The third light-hole miniband of a GaAs/AlGaAs superlattice with eight layers in 19.7 nm

At zero in-plane momentum, a light hole's envelope u(z) has H = −(d/dz) p (d/dz) + V, with p = (38.1/m) meV nm² for a relative mass m. These model layers repeat without end:

layer | material | d (nm) | V (meV) | m
1 | Al0.3Ga0.7As | 1.5 | 150 | 0.12
2 | GaAs | 3 | 0 | 0.09
3 | Al0.3Ga0.7As | 1.2 | 150 | 0.12
4 | GaAs | 4 | 0 | 0.09
5 | Al0.1Ga0.9As | 2 | 50 | 0.1
6 | Al0.3Ga0.7As | 1.5 | 150 | 0.12
7 | GaAs | 4 | 0 | 0.09
8 | Al0.1Ga0.9As | 2.5 | 50 | 0.1

Enclose miniband 3 for all Bloch vectors, in meV.

All bounds are rounded outwards (lower ones down, upper ones up). Widths, gaps and percentages come from the printed bounds.

A free (Neumann) cut lets u jump, so it can only lower the levels. A hard (Dirichlet) one forces u = 0, and can only raise them. Neither leaves any dependence on the Bloch vector. Cutting all eight interfaces leaves boxes with levels V + p(jπ/d)², from j = 0 if free and j = 1 if hard. Here p ≈ 317.5, 423.3, 317.5, 423.3, 381.0, 317.5, 423.3, 381.0 and pπ²/d² ≈ 1393, 464.2, 2176, 261.1, 940.1, 1393, 261.1, 601.7. Rounded outwards, the free levels start 0, 0, 0, 50 and the hard ones 262, 262, 465, 652.

Cutting through the middles of layers 1, 3 and 6 leaves three wells.

between layers | lowest free levels ≥ | lowest hard levels ≤
1 and 3 | 42.3, 302.7 | 194.0, 803.2
3 and 6 | 33.0, 143.1 | 81.0, 306.4
6 and 1 | 35.0, 132.3 | 72.6, 263.9

Sorted, these put miniband 3 in [42.3, 194.0] and miniband 4 above 132.3, which doesn't separate them.

Each level is certified by a count. A layer's solution with end values u and w gives ⟨H − E⟩ = a(u² + w²) − 2buw, where q = √(|E − V|/p), a = pq cot qd and b = pq/sin qd (hyperbolic if E < V). Adding these forms gives an exact Schur complement, a cyclic matrix in which neighbouring interfaces couple by −b (the last by +b if u is antiperiodic). So the levels below E number Σ ⌊qd/π⌋, over layers with E > V, plus that matrix's negative pivots (Wittrick–Williams).

By Floquet theory the bottom of miniband 3 is the third periodic level. At E = 90, with p and q unrounded in the later columns:

layer | E − V | q | qd | a | b
1 | −60 | 0.4347 | 0.652 | 240.85 | 197.38
2 | 90 | 0.4611 | 1.383 | 37.04 | 198.68
3 | −60 | 0.4347 | 0.522 | 288.16 | 252.95
4 | 90 | 0.4611 | 1.844 | −54.77 | 202.73
5 | 40 | 0.3240 | 0.648 | 163.06 | 204.52
6 | −60 | 0.4347 | 0.652 | 240.85 | 197.38
7 | 90 | 0.4611 | 1.844 | −54.77 | 202.73
8 | 40 | 0.3240 | 0.810 | 117.51 | 170.44

From the interface before layer 1, the diagonal is 358.36, 277.89, 325.20, 233.39, 108.29, 403.91, 186.08, 62.74 and the corner entry −170.44. These rounded entries have pivots 358, 169, 91.9, −463, 197, 192, −17.2, 21.0, of the same signs as the exact ones, so the count is 0 + 2 = 2 and the bottom is above 90.

The top of miniband 3 is the third antiperiodic level. At E = 107:

layer | E − V | q | qd | a | b
1 | −43 | 0.3680 | 0.552 | 232.74 | 201.29
2 | 107 | 0.5027 | 1.508 | 13.33 | 213.25
3 | −43 | 0.3680 | 0.442 | 281.56 | 256.18
4 | 107 | 0.5027 | 2.011 | −100.25 | 235.26
5 | 57 | 0.3868 | 0.774 | 150.89 | 210.92
6 | −43 | 0.3680 | 0.552 | 232.74 | 201.29
7 | 107 | 0.5027 | 2.011 | −100.25 | 235.26
8 | 57 | 0.3868 | 0.967 | 101.65 | 179.02

From the interface before layer 1, the diagonal is 334.39, 246.07, 294.89, 181.31, 50.64, 383.63, 132.49, 1.40 and the corner entry 179.02. These rounded entries have pivots 334, 125, −69.2, 1130, 1.6, −26654, 134, −4.5, of the same signs as the exact ones, so the count is 0 + 3 = 3 and the top is below 107.

Bisecting on the same count gives the levels for each choice of cut:

cut at | bottom ≥ | top ≤ | excess over the last row's width | time
every interface | 0 | 465 | 2656% | –
every barrier | 42.3 | 194.0 | 799% | 0.6 s
middle of layer 1 only | 81.8 | 126.4 | 164% | 0.1 s on average
middle of layer 2 only | 84.9 | 157.2 | 329% | –
middle of layer 3 only | 67.3 | 119.2 | 208% | –
middle of layer 4 only | 60.9 | 143.2 | 388% | –
middle of layer 5 only | 89.2 | 121.1 | 89% | –
middle of layer 6 only | 89.36 | 106.92 | 4.1% | –
middle of layer 7 only | 68.1 | 150.1 | 386% | –
middle of layer 8 only | 82.7 | 107.0 | 44% | –
no cut | 90.05 | 106.92 | – | 0.1 s

The free cut in layer 3 loses about 23 at the bottom. Adding γu² just after it and subtracting γu² just before it changes nothing in the uncut crystal, but makes the bound 84.52 at γ = −150, 90.05 at γ = −300 and 83.98 at γ = −610 meV nm. These γ are chosen from the uncut crystal's edge state, as about half, once and twice its p(du/dz)/u ≈ −304 there.

With no cut, the bottom is also at most 90.06 and the top at least 106.91, so the width lies in [16.85, 16.87]. Miniband 2 ends in [60.44, 60.45], so the gap below lies in [29.60, 29.62]. Miniband 4 starts in [157.77, 157.78], so the gap above lies in [50.85, 50.87].